TE gap above band 1 of a hexagonal photonic crystal of round holes, with plane group p6mm

Light in the plane of an infinite crystal obeys −∇·(∇H/ε) = (2πν)² H, for the field perpendicular to the plane, where ν is 1 over the vacuum wavelength. The cell is spanned by two unit vectors 120° apart. With centres in fractional coordinates, ε = 1 in a disc of radius 0.35 centred at (0, 0); and ε = 4 elsewhere. Bound max ν₁(k) and min ν₂(k) over the Brillouin zone.

Bounds, including that on |k|, are rounded outwards (lower ones down, upper ones up). So are the percentages that bound gap/midgap, which come from the printed bounds on ν.

Wave vectors are listed in the reciprocal basis, so exp(2πi G·r) is periodic for integers G = (h, j), and |G|² = (4/3)[h² + hj + j²]. The discs fill f = π×0.35²/(√3/2) ≈ 0.4444 of the cell. So 1/ε has mean 0.5833 and Fourier coefficients 0.75 × f F S, where F = 2J₁(x)/x at x = 2π|G| × radius, and S is the mean of exp(−2πi G·r) over the centres. These are the first few, with each entry calculated from unrounded values:

G | G² | x | F | S | coefficient
(1, 0) | 4/3 | 2.54 | 0.384 | 1 | 0.1279
(1, 1) | 4 | 4.40 | −0.092 | 1 | −0.0307
(2, 0) | 16/3 | 5.08 | −0.132 | 1 | −0.0440
(2, 1) | 28/3 | 6.72 | −0.027 | 1 | −0.0089
(3, 0) | 12 | 7.62 | 0.043 | 1 | 0.0143
(2, 2) | 16 | 8.80 | 0.060 | 1 | 0.0200
(3, 1) | 52/3 | 9.16 | 0.049 | 1 | 0.0163

Write [g] for a function's matrix in the kept plane waves. Ritz's method, with [1/ε], gives upper bounds. By Cauchy–Schwarz, multiplication by a positive g is at least the operator that is [1/g]⁻¹ on those waves and 0 on the rest. Apply that to g = 1/ε − 1/c, with a constant c > 4. The omitted waves then decouple and see ε = c. So replacing [1/ε] by 1/c + [1/g]⁻¹ gives lower bounds, so long as each omitted wave has |k + G|² ≥ cν².

For example, at k = (1/2, 0) keep the two waves with |k + G|² = 1/3, the next having 1. The better standing wave puts 0.4444 − 0.1705 of its squared gradient in the discs, so ν₁² ≤ (1/3)×(0.2739/1 + 0.7261/4), or ν₁ ≤ 0.390. For ν = 0.313, c ≈ 10.21, and the replacement's smaller eigenvalue is 1/c + 1/(0.2739×1.1086 + 0.7261×6.5765) ≈ 0.2948, at least ν²/|k|² ≈ 0.2939. So ν₁ ≥ 0.313 there.

Symmetry and time reversal leave 1/12 of the zone, a triangle with corners Γ = (0, 0), M = (1/2, 0) and K = (1/3, 1/3). There |k| ≤ 0.667, so c = (least omitted |G| − 0.667)²/0.71², rounded down, serves up to ν = 0.71. The usual inverse rule, [ε]⁻¹, is the limit c → ∞, which has no such guarantee. Where a coarse search puts the edges:

waves | next G² | c | ν₁ at K | ν₂ at M | ν₂ by the inverse rule | time
19 | 28/3 | 11.3 | [0.368, 0.388] | [0.433, 0.470] | 0.4400 | 6 ms
61 | 76/3 | 37.8 | [0.3709, 0.3797] | [0.442, 0.457] | 0.4438 | 10 ms
199 | 76 | 128 | [0.3715, 0.3757] | [0.4453, 0.4530] | 0.4454 | 53 ms
595 | 676/3 | 408 | [0.3716, 0.3740] | [0.4464, 0.4508] | 0.4465 | 0.7 s

With 595 waves, the symmetry points and corners have:

k | vacuum ν² | ν₁ | ν₂
Γ | 0, 4/3 (×6) | [0.000, 0.001] | [0.667, 0.675]
M | 1/3 (×2) | [0.329, 0.332] | [0.446, 0.451]
K | 4/9 (×3) | [0.371, 0.374] | [0.486, 0.492]

The quadratic form is convex in k. So on a triangle, the top Ritz value in the centre's lowest state is greatest at a corner, and bounds ν₁ from above. Five triangles give ν₁ ≤ 0.4136:

corners | its ν there
Γ, M, (1/6, 1/6) | 0.1260, 0.3950, 0.2231
(1/6, 1/6), (1/3, 1/12), (1/4, 1/4) | 0.2249, 0.2878, 0.3243
(1/4, 1/4), (1/3, 1/12), K | 0.3225, 0.3007, 0.4136
(1/3, 1/12), (5/12, 1/6), K | 0.3159, 0.3572, 0.4046
(1/3, 1/12), M, (5/12, 1/6) | 0.3070, 0.3437, 0.3599

For ν₂, take the lower-bound form, replace it by its tangent in k at the centre, and add a large penalty, of rank one, on its own lowest state there. The least eigenvalue is then at most ν₂², and concave in k, so it's least at a corner. Five triangles give ν₂ ≥ 0.4097:

corners | its ν there
Γ, (1/4, 0), (1/6, 1/6) | 0.6598, 0.5749, 0.5799
(1/6, 1/6), M, K | 0.5625, 0.4097, 0.4322
(1/4, 0), (1/3, 1/12), (1/6, 1/6) | 0.5765, 0.4946, 0.5828
(1/4, 0), (3/8, 0), (1/3, 1/12) | 0.5751, 0.4963, 0.4978
(3/8, 0), M, (1/3, 1/12) | 0.4954, 0.4239, 0.4969

Now bisect the worst cell repeatedly, each half keeping its parent's bound if that is better.

triangles | max ν₁ ≤ | min ν₂ ≥ | gap/midgap ≥ | time
1 + 1 | 0.4462 | 0.3773 | not proved | 0.4 s
5 + 5 | 0.4136 | 0.4097 | not proved | 2.2 s
20 + 20 | 0.3750 | 0.4457 | 17.2% | 8.6 s
80 + 80 | 0.3740 | 0.4464 | 17.6% | 34 s

So 0.3740 < ν < 0.4464 has no TE mode. Conversely ν₁ ≥ 0.3716 at K and ν₂ ≤ 0.4508 at M, which encloses both edges and limits the ratio to 19.3%. Before rounding, the cutoff's uncertainty in those two levels makes up nearly all of the enclosures' combined width. Those two Ritz states hold 91% and 40% of their electric energy where ε = 4.

TM modes fill this gap: band 2 runs from below 0.37 at K to above 0.592 at Γ.

With 301 waves and other sizes:

radius | max ν₁ | min ν₂
0.29 | [0.351, 0.353] | [0.394, 0.401]
0.33 | [0.363, 0.366] | [0.427, 0.434]
0.37 | [0.381, 0.387] | [0.463, 0.471]
0.41 | [0.411, 0.419] | [0.499, 0.505]

Raising ε anywhere lowers every frequency, so 0.387 < ν < 0.427 stays free of TE modes even if each radius errs independently by up to 0.02.